Raising a lower bound a few operators at a time: one C–O σ bond and one lone pair of methanediol with its C–O3 bond stretched to 2.40 Å

Methanediol (CH₄O₂, SMILES OCO, with its heavy atoms numbered from the left), with its C–O3 bond stretched from 1.39 to 2.40 Å. We keep 4 electrons in 3 atom-centred combinations of RHF/6-31G orbitals, and freeze the other 22. They are 1 = p(O3), 2 = p(C→O3), 3 = p(O3→C).

Let a_p and b_p remove an up and a down electron from orbital p, and E_pq = a_p†a_q + b_p†b_q. Then H = Σ h_pq E_pq + ½ Σ (pq|rs) (E_pq E_rs − δ_qr E_ps) is defined by these rounded integrals, with h_pq = h_qp and (pq|rs) = (qp|rs) = (rs|pq). Any others are set to zero. That can drop small repulsion integrals, apart from their mean field, which we add to h. With that and the rounding, this H is only a model of the active space. Energies are in millihartree.
h11 = −2244, h22 = −1109, h33 = −2256, h12 = −4, h13 = 3, h23 = −110
(11|11) = 761, (11|22) = 246, (11|33) = 669, (22|22) = 606, (22|33) = 286, (33|33) = 741
(13|13) = 41, (23|23) = 8
(11|12) = 2, (11|13) = −2, (11|23) = −2, (22|23) = −8, (33|12) = 2, (33|13) = −2, (33|23) = 2

E₀ is the lowest energy of this finite-basis H for N↑ = 2 up and N↓ = 2 down electrons. Write u_p = a_p†a_p and d_p = b_p†b_p for the occupations. ⟨H⟩ is linear in the moments, the expectation values of normal-ordered products, which make up the reduced density matrices (RDMs). As H is real, we can take the state to be real, so that a product and its adjoint have the same moment. We also average every state over exchanging up and down, so that ⟨d1⟩ = ⟨u1⟩ and so on. Minimizing ⟨H⟩ over all values of the moments that meet a chosen set of necessary conditions is a semidefinite program, and gives a lower bound (the variational 2-RDM method, or bootstrap).

The N-representability conditions that we impose are:
- Sum rules: ⟨(N↑ − 2)X⟩ = ⟨(N↓ − 2)X⟩ = 0, where X is 1, a_p†a_q or b_p†b_q.
- Box bounds: a product of occupations has a moment between 0 and 1, and any other moment is within ±0.5.
- ⟨A†A⟩ ≥ 0 for each single operator A that is a product of one or two creators or annihilators.
- The square O†O has ⟨O†O⟩ ≥ 0 for every real combination O of the operators in a chosen basis, so that their moment matrix ⟨A†B⟩ is positive semidefinite. It has a block for each way of changing N↑ and N↓, up to exchanging them: a†a (with b†b and 1), a†b, aa, ba, a†a†, a†b†, a and a†. Complete blocks give the P (pair), Q (hole pair) and G (particle–hole) conditions. With only two holes, Q alone would already be exact.

This H is small enough to diagonalize, so we do that first. To make a trial state, we take the main kets of the exact lowest state, and optimize and round their amplitudes. This trial state, which we don't normalize, gives an upper bound. In its kets, pq creates the singlet pair a_p†b_q† + a_q†b_p†, and pp creates a_p†b_p†.
ψ = 10|11 23⟩ + 9|11 33⟩ + 3|11 22⟩
Its energy is U ≈ −5147.403. The orbitals hold 2.00, 0.75 and 1.25 electrons. By the gap we mean U minus the lower bound, and by a gain or loss a rise or fall of the lower bound. We also solve with complete blocks beforehand, and use that bound and E₀ to judge our progress and decide when to stop.

We start with an empty basis. The bound is then −5370.0.

At each step we look for single operators or small groups that would rule out the current minimizer, and shortlist them, mainly by cheap estimates that use ψ. We try each candidate by solving again, and keep the one that raises the bound most per operator. Those that we show or work through are picked afterwards: the winner, and a sample that favours large gains and violations. Choices are made before rounding, and ties or very near ties are broken arbitrarily. Gains, losses and computed bounds follow from the rounded gaps, so a very small gain or loss shows as zero. Moments, matrix entries, weights and other diagnostics are each rounded from unrounded values, so they can disagree in the last digits, or show as zero when small. Numbers are computed in floating point unless they are called proved. Proved bounds are rounded outwards, and the windows between them come from the printed numbers. By the minimizer we mean the optimal moments, taken near their analytic centre if they aren't unique.

The dual solution is a certificate: it writes ⟨H⟩ as the bound plus nonnegative terms, such as weighted squares. A term's slack is its value in ψ, so the slacks add up to the gap and show where the bound, or ψ, falls short. In a tight certificate, an operator's square can therefore have a large weight only if the operator nearly annihilates ψ. A certificate's split into squares isn't unique, so squares that we quote in different places can come from different splits. In tables, O combines the new operators, and perhaps some already in the basis, so that its square has a negative average at the minimizer.

Step 1. The gap is 222.6. We try 22 candidates, and show 10.
Terms with most slack, taking at most one from each block: 82(0.5 + ⟨a1†b3†b1a3⟩) has 41; 82(0.5 + ⟨a1†b1†b3a3⟩) has 41.
The off-diagonal moments that lower the minimizer's energy most, relative to ψ, are ⟨a1†b3†b1a3⟩ = −0.5 (0.00 in ψ; coefficient 82 in ⟨H⟩, counting every term with this moment), ⟨a1†b1†b3a3⟩ = −0.5 (0.00 in ψ; coefficient 82 in ⟨H⟩), ⟨a2†a3⟩ = 0.5 (0.41 in ψ; coefficient −440 in ⟨H⟩) and ⟨a2†b3†b2a3⟩ = −0.5 (0.34 in ψ; coefficient 16 in ⟨H⟩).
add | O | ⟨O†O⟩ | in ψ | gain
a3†a1, b1†b3 | a3†a1 + b1†b3 | −0.50 | 0.38 | 20.5
a2†b2, a3†b2 | a3†b2 + 0.6 a2†b2 | −0.42 | 0.031 | 19.7
a2†b3, a3†b2 | a3†b2 − 0.8 a2†b3 | −0.64 | 0.36 | 8.0
b2a2, b3a2 | b2a2 − 0.6 b3a2 | −0.42 | 0.031 | 19.7
b2a2, b2a3, b3a3 | b2a2 − 0.5 b2a3 + 0.5 b3a3 | −0.75 | 0.022 | 27.8
a1†b1†, a3†b3† | a1†b1† + a3†b3† | −1.0 | 0.03 | 41.0
a1†b2†, a2†b2† | a2†b2† − 0.8 a1†b2† | −1.0 | 0.28 | 5.9
a1†b3†, a3†b1† | a1†b3† + a3†b1† | −1.0 | 0 | 41.0
a2†b1†, a2†b2† | a2†b2† − 0.8 a2†b1† | −1.0 | 0.28 | 5.9
a2†b2†, a3†b3† | a2†b2† + a3†b3† | −1.0 | 0.50 | 8.0
We keep a1†b1† and a3†b3†. The new certificate has a3†b3† in the square of a3†b3† + 0.24 a1†b1†, with weight 169, and its cross terms with a3†b3† supply all of the coefficient 82 of ⟨a1†b1†b3a3⟩ in ⟨H⟩.

Step 2. The gap is 181.6. We try 22 candidates, and show 10.
(a) The minimizer has ⟨a2†b2†b3a3⟩ = −0.5 (0.09 in ψ; coefficient 16 in ⟨H⟩), ⟨u2⟩ = 0.5, ⟨u3⟩ = 0.75, ⟨u2d2⟩ = 0 and ⟨u3d3⟩ = 0.5. For O = a2†b2† + a3†b3†,
⟨O†O⟩ = [1 − 2⟨u2⟩ + ⟨u2d2⟩] + [1 − 2⟨u3⟩ + ⟨u3d3⟩] + 2⟨a2†b2†b3a3⟩ = 0.00 + 0.00 − 1.00 = −1.00, against 0.50 in ψ.
Adding a2†b2† would constrain ⟨a2†b2†b3a3⟩, whose box-bound term has slack 9. It gains 8.0.
(b) The minimizer has ⟨a1†b3†b1a3⟩ = −0.5 (0.00 in ψ; coefficient 82 in ⟨H⟩), ⟨u1⟩ = 0.75 and ⟨u1d1⟩ = 0.5. For O = a1†b1 − a3†b3,
⟨O†O⟩ = [⟨u1⟩ − ⟨u1d1⟩] + [⟨u3⟩ − ⟨u3d3⟩] + 2⟨a1†b3†b1a3⟩ = 0.25 + 0.25 − 1.00 = −0.50, against 0.34 in ψ.
Adding a1†b1 and a3†b3 would constrain ⟨a1†b3†b1a3⟩, whose box-bound term has slack 41. They gain 20.5.
(c) The minimizer has ⟨a2†b3†b2a3⟩ = −0.5 (0.34 in ψ; coefficient 16 in ⟨H⟩), ⟨u2u3⟩ = 0.25, ⟨u1a2†a3⟩ = 0.5 and ⟨d1a2†a3⟩ = 0.5. For O = a3†a2 + b3†b2 − 0.7 u1,
⟨O†O⟩ = 2[⟨u2⟩ − ⟨u2u3⟩] + 0.49⟨u1⟩ + 2⟨a2†b3†b2a3⟩ − 1.4⟨u1a2†a3⟩ − 1.4⟨d1a2†a3⟩ = 0.50 + 0.37 − 1.00 − 0.70 − 0.70 = −1.53, against 0.77 in ψ.
Adding u1, a3†a2 and b3†b2 would constrain ⟨u1a2†a3⟩, ⟨a2†b3†b2a3⟩ and ⟨d1a2†a3⟩, whose box-bound terms have slack 19 + 14 + 1 = 34. They gain 8.0.
Gains from other candidates: a2†b2 and a3†b2 → 19.7; b2a2 and b3a2 → 19.7; b2a2 and b2a3 → 19.7; a1†b2† and a2†b2† → 13.9; a2†b1† → 2.0; a2†b3† and a3†b2† → 8.0; a3†b2† → 8.0.
We keep a1†b1 and a3†b3.

Step 3. The gap is 161.1. We try 22 candidates, and show 9.
Slack in each block or other part of the certificate, leaving out any that rounds to zero: box bounds 91, single operators 50, a†b 14, a†b† 6.
Terms with most slack: the square of a2†b2† with weight 134 has 37; 216(0.5 − ⟨a2†a3⟩) has 19; 216(0.5 − ⟨u1a2†a3⟩) has 19.
(a) The minimizer has ⟨d1a1†a2⟩ = −0.5 (0.00 in ψ; coefficient 8 in ⟨H⟩), ⟨u1d1⟩ = 0.5 (1.00 in ψ), ⟨u1⟩ = 0.750, ⟨u2⟩ = 0.5, ⟨u1d2⟩ = 0.5 and ⟨a1†a2⟩ = −0.25. For O = a1†b1† + 0.6 a1†b2†,
⟨O†O⟩ = [1 − 2⟨u1⟩ + ⟨u1d1⟩] + 0.36[1 − ⟨u1⟩ − ⟨u2⟩ + ⟨u1d2⟩] + 1.2[⟨d1a1†a2⟩ − ⟨a1†a2⟩] = 0.00 + 0.09 − 0.30 = −0.21, against 0 in ψ.
Adding a1†b2† would constrain ⟨d1a1†a2⟩, whose box-bound term has slack 2. It gains 2.0.
(b) The minimizer has ⟨a2†b2†b3a3⟩ = −0.5 (0.09 in ψ; coefficient 16 in ⟨H⟩), ⟨u3⟩ = 0.75, ⟨u2d2⟩ = 0 and ⟨u3d3⟩ = 0.5. For O = a2†b2† + a3†b3†,
⟨O†O⟩ = [1 − 2⟨u2⟩ + ⟨u2d2⟩] + [1 − 2⟨u3⟩ + ⟨u3d3⟩] + 2⟨a2†b2†b3a3⟩ = 0.00 + 0.00 − 1.00 = −1.00, against 0.50 in ψ.
Adding a2†b2† would constrain ⟨a2†b2†b3a3⟩, whose box-bound term has slack 9. It gains 8.0. The new minimizer satisfies this square mainly by moving ⟨a2†b2†b3a3⟩ from −0.5 to 0.
(c) The minimizer has ⟨u2d3⟩ = 0.5, ⟨a2†a3⟩ = 0.5 and ⟨d2a2†a3⟩ = 0.5. For O = a3†b2 − 0.6 a2†b3 + 0.5 a2†b2,
⟨O†O⟩ = [⟨u2⟩ − ⟨u2d3⟩] + 0.36[⟨u3⟩ − ⟨u2d3⟩] + 0.25[⟨u2⟩ − ⟨u2d2⟩] + 1.2⟨a2†b2†b3a3⟩ − ⟨d2a2†a3⟩ − 0.6[⟨a2†a3⟩ − ⟨d2a2†a3⟩] = 0.00 + 0.09 + 0.13 − 0.60 − 0.50 + 0.00 = −0.88, against 0.040 in ψ.
Adding a2†b2, a2†b3 and a3†b2 would constrain ⟨a2†a3⟩, ⟨d2a2†a3⟩, ⟨a2†b3†b2a3⟩ and ⟨a2†b2†b3a3⟩, whose box-bound terms have slack 19 + 16 + 14 + 9 = 58. They gain 150.0, and separately they gain 2.2, 0.0 and 8.0.
Gains from other candidates: a1†b3 → 1.0; a2†b2 → 2.2; a3†b1 → 1.0; a3†b2 → 8.0; b2a2 and b2a3 → 19.7; a2†b3† → 8.0.
We keep a2†b2, a2†b3 and a3†b2. The operator a2†b2 − 0.7 a2†b3 takes an electron from the antibonding combination of p(C→O3) and p(O3→C), φ2 − 0.7φ3 (where φ_p is orbital p), which holds only 0.07 down electrons. So its square averages to only 0.047 in ψ, against 0.34 for a2†b2 alone. The new certificate has a2†b2 in the square of a3†b2 − 0.43 a3†b3 − 0.35 a2†b3 + 0.18 a2†b2, with weight 101, and its cross terms with a2†b2 supply all of the coefficient 16 of ⟨a2†b3†b2a3⟩ in ⟨H⟩.

Step 4. The gap is 11.07. We try 23 candidates, and show 8.
(a) The minimizer has ⟨d2a1†a3⟩ = −0.5 (0.00 in ψ; coefficient 0 in ⟨H⟩) and ⟨d2a1†a2⟩ = 0.5 (0.00 in ψ; coefficient 0 in ⟨H⟩). For A = a2†b1, B = a2†b3 and C = a2†b2,
⟨A†A⟩ = ⟨u1⟩ − ⟨u1d2⟩ = 0.63
⟨A†B⟩ = ⟨a1†a3⟩ − ⟨d2a1†a3⟩ = 0.75, ⟨B†B⟩ = ⟨u3⟩ − ⟨u2d3⟩ = 0.28
⟨A†C⟩ = ⟨a1†a2⟩ − ⟨d2a1†a2⟩ = −0.75, ⟨B†C⟩ = ⟨a2†a3⟩ − ⟨d2a2†a3⟩ = 0.31, ⟨C†C⟩ = ⟨u2⟩ − ⟨u2d2⟩ = 0.34
So O = A − B + 0.9C has ⟨O†O⟩ = −2.2, against 0.62 in ψ.
Adding a2†b1 would constrain ⟨d2a1†a3⟩, ⟨d1a1†a2⟩ and ⟨d2a1†a2⟩, whose box-bound terms have slack 3.0 + 2.0 + 2.0 = 7.0. It gains 7.98.
(b) The minimizer has ⟨d1a1†a2⟩ = −0.5 (0.00 in ψ; coefficient 8 in ⟨H⟩), ⟨u1⟩ = 1.00, ⟨u2⟩ = 0.37, ⟨u1d1⟩ = 1.00, ⟨u1d2⟩ = 0.37 and ⟨a1†a2⟩ = −0.25. For O = a1†b1† + a2†b1†,
⟨O†O⟩ = [1 − 2⟨u1⟩ + ⟨u1d1⟩] + [1 − ⟨u1⟩ − ⟨u2⟩ + ⟨u1d2⟩] + 2[⟨d1a1†a2⟩ − ⟨a1†a2⟩] = 0.00 + 0.00 − 0.50 = −0.50, against 0 in ψ.
Adding a2†b1† would constrain ⟨d1a1†a2⟩, whose box-bound term has slack 2.0. It gains 2.00.
Gains from other candidates: u2, u3 and b1†b2 → 3.54; u2, b1†b2 and b1†b3 → 4.30; a1†b2 → 4.99; b2a1 and b2a2 → 1.57; a1†b2† and a2†b2† → 5.93; a2†b1† and a2†b2† → 5.93.
We keep a2†b1, which moves an electron from p(O3) to p(C→O3) and flips its spin.

Step 5. The gap is 3.09. We try 23 candidates, and show 10.
Slack by part: box bounds 2.00, a†b 1.03, a†b† 0.06.
Terms with most slack: the square of a2†b3 − 0.94 a2†b2 − 0.37 a2†b1 + 0.05 a3†b3 + … with weight 11 has 1.0; 2.0(0.5 + ⟨a1†a3⟩) has 1.0; 2.0(0.5 + ⟨u2a1†a3⟩) has 1.0.
(a) The minimizer has ⟨a1†a3⟩ = −0.5 (0.00 in ψ; coefficient 12 in ⟨H⟩), ⟨u1⟩ = 0.93, ⟨u3⟩ = 0.65, ⟨u1d1⟩ = 0.86, ⟨u1d3⟩ = 0.58 and ⟨d1a1†a3⟩ = −0.28. For O = a1†b1† − a3†b1†,
⟨O†O⟩ = [1 − 2⟨u1⟩ + ⟨u1d1⟩] + [1 − ⟨u1⟩ − ⟨u3⟩ + ⟨u1d3⟩] − 2[⟨d1a1†a3⟩ − ⟨a1†a3⟩] = 0.00 + 0.00 − 0.44 = −0.44, against 0 in ψ.
Adding a3†b1† would constrain ⟨a1†a3⟩, whose box-bound term has slack 1.00. It gains 0.99.
(b) The minimizer has ⟨d2a1†a3⟩ = −0.44 (0.00 in ψ; coefficient 0 in ⟨H⟩), ⟨u2⟩ = 0.42, ⟨u1d2⟩ = 0.42 and ⟨u2d3⟩ = 0.39. For O = a1†b2 − a3†b2,
⟨O†O⟩ = [⟨u2⟩ − ⟨u1d2⟩] + [⟨u2⟩ − ⟨u2d3⟩] + 2⟨d2a1†a3⟩ = 0.00 + 0.03 − 0.88 = −0.85, against 0.031 in ψ.
Adding a1†b2 gains 2.38.
Gains from other candidates: a1†a3, b1†b3 and d2 → 1.34; u3, b1†b2 and b3†b2 → 1.48; b1†b2 and b3†b2 → 1.30; b1†b3 and d2 → 1.17; a1†b3 → 0.06; a1†b3† → 0.99; a2†b1† → 0.00; a1† and a3† → 1.30.
We keep a1†b2, which moves an electron from p(C→O3) to p(O3) and flips its spin. Since a1†b2 puts an electron into the nearly full p(O3), it nearly annihilates ψ, and its square averages to about 0 there. The new certificate has a1†b2 in the square of a1†b2 − 0.27 a2†b3 − 0.24 a3†b2 − 0.12 a3†b3 + …, with weight 8.3.

If a square averages to −v at the minimizer, forcing it up to zero should raise the bound by about kv²/2, where k is its stiffness. A new operator often gains more than that, since it allows other squares too. One extra solve gives the stiffness of every square: 1/k = gᵀ(∇²Φ)⁻¹g, where g is the gradient of that average with respect to the independent moments, and Φ = −μ Σ log det is the interior-point solver's barrier, summed over the blocks and scalar inequalities, at the central path's point with μ = gap/200. These estimates can be a poor guide, so we leave them out at steps where box bounds account for much of the gap, and out of a step's table, or its set of worked examples, if that has an estimate far above the gap.

Step 6. The gap is 0.713. We try 22 candidates, and show 8.
Terms with most slack: the square of a2†b2 + 0.66 a3†b2 − 0.57 a2†b3 + 0.3 a2†b1 + … with weight 12 has 0.64.
The minimizer has ⟨u2⟩ = 0.398 (0.376 in ψ), ⟨u3⟩ = 0.642, ⟨u2d2⟩ = 0.029, ⟨u2d3⟩ = 0.369, ⟨a2†a3⟩ = 0.398 and ⟨d2a2†a3⟩ = 0.099. For O = a2†b2† + 0.9 a3†b2†,
⟨O†O⟩ = [1 − 2⟨u2⟩ + ⟨u2d2⟩] + 0.81[1 − ⟨u2⟩ − ⟨u3⟩ + ⟨u2d3⟩] + 1.8[⟨d2a2†a3⟩ − ⟨a2†a3⟩] = 0.233 + 0.266 − 0.538 = −0.039, against 0 in ψ.
Adding a2†b2† and a3†b2† would give the enlarged matrix the lowest eigenvalue −0.023, whose eigenvector's square has stiffness 1.6, which suggests a gain of less than 0.001. They gain 0.574, and separately they gain 0.516 and 0.000.
Other candidates:
add | lowest eigenvector of the enlarged matrix | eigenvalue −v | eigenvector's square in ψ | k | kv²/2 | gain
a2†a3, b1†b3, b2†b3 | 0.9 b1†b3 − 0.3 b2†b3 + 0.2 a2†a3 | −0.0036 | 0.039 | 3000 | 0.019 | 0.022
a1†b3 | 0.7 a2†b3 − 0.7 a1†b3 − 0.3 a2†b2 + 0.2 a3†b3 + … | −0.10 | 0.005 | 0.14 | 0.001 | 0.524
a3†b1 | 0.5 a2†b1 − 0.5 a1†b1 + 0.5 a3†b1 + 0.5 a2†b2 + … | −0.059 | 0.046 | 0.068 | <0.001 | 0.127
a2a1, a3a1, a3a2 | 0.8 a3a2 + 0.4 a3a1 − 0.4 a2a1 | −0.027 | 0.033 | 510 | 0.19 | 0.185
a2†b1†, a2†b2†, a3†b2† | 0.7 a2†b2† − 0.6 a2†b1† + 0.4 a3†b2† − 0.1 a3†b3† + … | −0.11 | 0.006 | 0.10 | 0.001 | 0.577
a2†b2† | 0.9 a3†b3† − 0.4 a2†b2† + … | −0.0044 | 0.00047 | 14000 | 0.14 | 0.516
a1†, a2†, a3† | 0.8 a1† − 0.4 a2† − 0.4 a3† | −0.027 | 0.033 | 510 | 0.19 | 0.185
We keep a1†b3, which moves an electron from p(O3→C) to p(O3) and flips its spin. Since a1†b3 puts an electron into the nearly full p(O3), it nearly annihilates ψ, and its square averages to about 0 there. The new certificate has a1†b3 in the square of a1†b3 − 0.89 a2†b3 + 0.81 a1†b2 − 0.71 a1†b1 + …, with weight 4.8, and its cross terms with a1†b3 supply all of the coefficient −8 of ⟨d1a2†a3⟩ in ⟨H⟩.

With 10 operators added, the bound is −5147.592 and the gap is 0.189. We stop here, because little is left to gain in this way.

To judge what completing one block would gain, we can add up kv²/2 over the negative eigenvectors that it would have at the last minimizer:
block | lowest eigenvalue | Σ kv²/2 | gain
a†a | −0.024 | 0.031 | 0.067
a†b | −0.021 | 0.005 | 0.015
aa | 0.012 | 0 | 0.000
ba | −0.000016 | <0.001 | 0.000
a†a† | 0 | 0 | 0.000
a†b† | −0.041 | 0.038 | 0.075
Completing every block, which gives all of P, Q and G, would leave a gap of 0.114. Adding the T1 and T2 conditions as well, ⟨O†O + OO†⟩ ≥ 0 for every cubic O, would leave 0.114.

To see which of the first 5 choices still matter, we take each out of the final basis in turn:
operators | gain when added | loss if removed now
a1†b1†, a3†b3† | 41.0 | 40.9
a1†b1, a3†b3 | 20.5 | 142.9
a2†b2, a2†b3, a3†b2 | 150.0 | 157.9
a2†b1 | 7.98 | 1.138
a1†b2 | 2.38 | 2.84

Call an orbital full if it holds over 1.5 electrons in ψ, empty if under 0.5, and otherwise half-full. This is what the bound loses when a whole class of operators is taken out of the basis, leaving aside the constant and any linear operators:
takes electrons from | puts them into | operators | loss
full | full | 1 | 41.4
half-full | full | 2 | 2.90
full | half-full | 1 | 1.138
half-full | half-full | 4 | 179.4
– | full, full | 1 | 40.9
– | half-full, half-full | 1 | 40.9

For a proof in whole numbers, we take the conditions that we chose, and leave out operators or split blocks wherever that loses little. We then search for whole numbers near their sum-of-squares certificate for 10⟨H⟩, by lattice reduction and simulated annealing. Each Gram matrix Z below is given by its lower triangle. It is positive semidefinite, since in Gaussian elimination every pivot is positive, and so Σ Z_AB ⟨A†B⟩ ≥ 0.

a3†b2: 7894
a3†b3: −2239 2591
a2†b3: −80 2199 2435
a1†b2: −20 36 28 523
a1†b1: 339 −410 −339 −43 108
a1†b3: 0 −31 −40 40 −31 50
a2†b2: 201 −80 −41 −3 0 0 21
a2†b1: −28 −36 −51 0 3 0 3 2
Pivots: 7894, 1956, 13, 520, 27, 15, 0.26, 0.09

a1†b1†: 8354
a3†b3†: 410 33
Pivots: 8354, 13

Single squares, with |O|² = O†O: 4098|a1†b3†|²
Sum rules: (N↑ − 2)(−19496 + 5960 u1 + 80 a1†a2 − 1040 u2 − 80 a2†a3 + 6600 u3 − 636 d1 − 142 b1†b3 + 6081 d2 + 9968 d3)
Subtract the averages of all these from 10⟨H⟩. For example, these coefficients of 10⟨H⟩ split as follows:
⟨a2†a3⟩: −4400 = −4480 (a†b) + 80 (sum rules)
⟨u1a2†a3⟩: −80 = −80 (sum rules)
⟨d1a2†a3⟩: −80 = −80 (a†b)
⟨d2a2†a3⟩: −320 = −320 (a†b)
⟨a2†b3†b2a3⟩: 160 = 160 (a†b)
Every moment cancels, and the remainder is −51477.
So E₀ ≥ −51477/10. The computed bound was −5147.592, so this shorter proof gives up 0.108.

With the trial state, we have proved −5147.700 ≤ E₀ ≤ −5147.403, a window of 0.297. Our earlier diagonalization gave E₀ ≈ −5147.518, so the lower bound is off by 0.182 and the upper by 0.115.